Frustrated O(6) quantum rotors on the face-centred cubic lattice

Each site of the infinite face-centred cubic lattice has a unit vector n with 6 components, whose squared angular momentum L² has levels l(l + 4). A site has 12 neighbours.
H = ½ Σ L_i² + (2/3) Σ_⟨ij⟩ n_i·n_j.
Bound the ground-state energy per site, e.

Bounds are rounded outwards (lower ones down, upper ones up). Gaps come from the printed bounds.

Write the coupling as −4n·γn, where the matrix γ has −1/12 on bonds. Since (Σ n)² ≥ 0 on each tetrahedron, −1 ≤ γ ≤ 1/3, and dropping L² gives e ≥ −4/3. Next give each bond the share |γ_ij| of its ends' kinetic energy. Its ground state is rotation invariant, and there it is |γ_ij| times the pendulum L² − 8 cos θ, with cos θ = −n_i·n_j, which is tridiagonal on the zonal harmonics C_l, since cos θ C_l = ((l + 4)C_(l+1) + l C_(l−1))/(2l + 4). Its off-diagonal entries are negative, so putting any positive numbers in place of the C_l bounds it by the least ratio of a row's value to its C_l. Successive ratios C_l/C_(l−1) = 0.229, 0.152, 0.108, 0.0936, 1, 1, … give at least −1.836. The shares add up to ½ per site, so e ≥ −0.918.

Completing a square gives L_i² ≥ div F_i − F_i² for any tangent field F_i. For a matrix B = b(γ), let F_i be the part of (Bn)_i tangent to the sphere, and s = n_i·(Bn)_i. Then L_i² ≥ 5(B_ii − s) + s² − (Bn)_i², and s² − 5s ≥ −25/4. What is left of H is a quadratic form in unit vectors, which its extreme eigenvalue bounds, so
e ≥ (5/2) tr b − 25/8 − ½ max(b² + 8γ),
with the trace taken per site and the maximum over −1 ≤ γ ≤ 1/3. Closed walks give tr γ² = 12/12² = 1/12, tr γ³ = −48/12³ = −1/36, tr γ⁴ = 540/12⁴, tr γ⁵ = −4320/12⁵ and tr γ⁶ = 42240/12⁶, while tr γ = 0.
b = 2.67 − 1.29γ has tr b = 2.67 and b² + 8γ = 7.1289 + 1.1114γ + 1.6641γ² ≤ 7.685, so e ≥ −0.293.
b = 2.61 − 1.56γ − 0.42γ² has tr b = 2.575 and b² + 8γ = 6.8121 − 0.1432γ + 0.2412γ² + 1.3104γ³ + 0.1764γ⁴ ≤ 6.844, so e ≥ −0.110.
b = 2.6 − 1.55γ − 0.48γ² − 0.17γ³ has tr b ≈ 2.56472 and b² + 8γ = 6.76 − 0.06γ − 0.0935γ² + 0.604γ³ + 0.7574γ⁴ + 0.1632γ⁵ + 0.0289γ⁶ ≤ 6.766, so e ≥ −0.097.
The spherical model's b = √(8/3 + 4.07 − 8γ) has tr b ≥ 2.56134 by Gauss quadrature, so e ≥ −0.090.

From above, independent rotors with |ψ|² = exp(κ cos θ), about axes that sum to zero on each tetrahedron, have ⟨cos θ⟩ = m(κ) = I₃(κ)/I₂(κ) and energy (5/8)κm − (4/3)m². No κ that was tried goes below 0. Let |ψ|² be the distribution of the directions of Gaussian vectors, each component with covariance R = (8/3 + 5.9 − 8γ)^(−1/2). Their correlation ρ ≤ −0.0335 across bonds gives ⟨n_i·n_j⟩ = (75π/256)ρ ₂F₁(½, ½; 4; ρ²) ≤ −0.0308. The kinetic energy is ⅛ of the Fisher information under rotations, which forgetting the lengths can't raise. So it is at most (15/4)(R_ii (R⁻¹)_ii − 1) ≤ 0.0578, and e ≤ 0.0578 − 4 × 0.0308 ≤ −0.065.

The table collects the lower bounds, by the degree of b. Gaps to −0.065 are relative to the best trial state's |e|, 0.065.
method | e ≥ | gap | seconds
single bonds | −0.918 | 1312% | –
degree 1 | −0.293 | 351% | 0.005
degree 2 | −0.110 | 69% | 0.008
degree 3 | −0.097 | 49% | 0.01
degree 5 | −0.091 | 40% | 0.02
degree 8 | −0.090 | 38% | 0.06
square root | −0.090 | 38% | 0.1
So −0.090 ≤ e ≤ −0.065. Second-order perturbation theory gives −(6 × 4/9)/30 ≈ −0.089, which isn't excluded.

With N components, the coupling scaled as N(N − 1), and the better lower bound's gap relative to the size of the upper bound:
N | factor | e ≥ (bonds) | e ≥ (square root) | e ≤ | state | gap
2 | 1/15 | −0.0642 | −0.0092 | −0.0032 | Gaussian | 188%
3 | 0.2 | −0.1889 | −0.0218 | −0.0112 | Gaussian | 95%
5 | 2/3 | −0.6162 | −0.0622 | −0.0424 | Gaussian | 47%
9 | 2.4 | −2.180 | −0.205 | −0.165 | Gaussian | 24%
16 | 8 | −7.206 | −0.650 | −0.579 | Gaussian | 12%
32 | 496/15 | −29.652 | −2.611 | −2.465 | Gaussian | 5.9%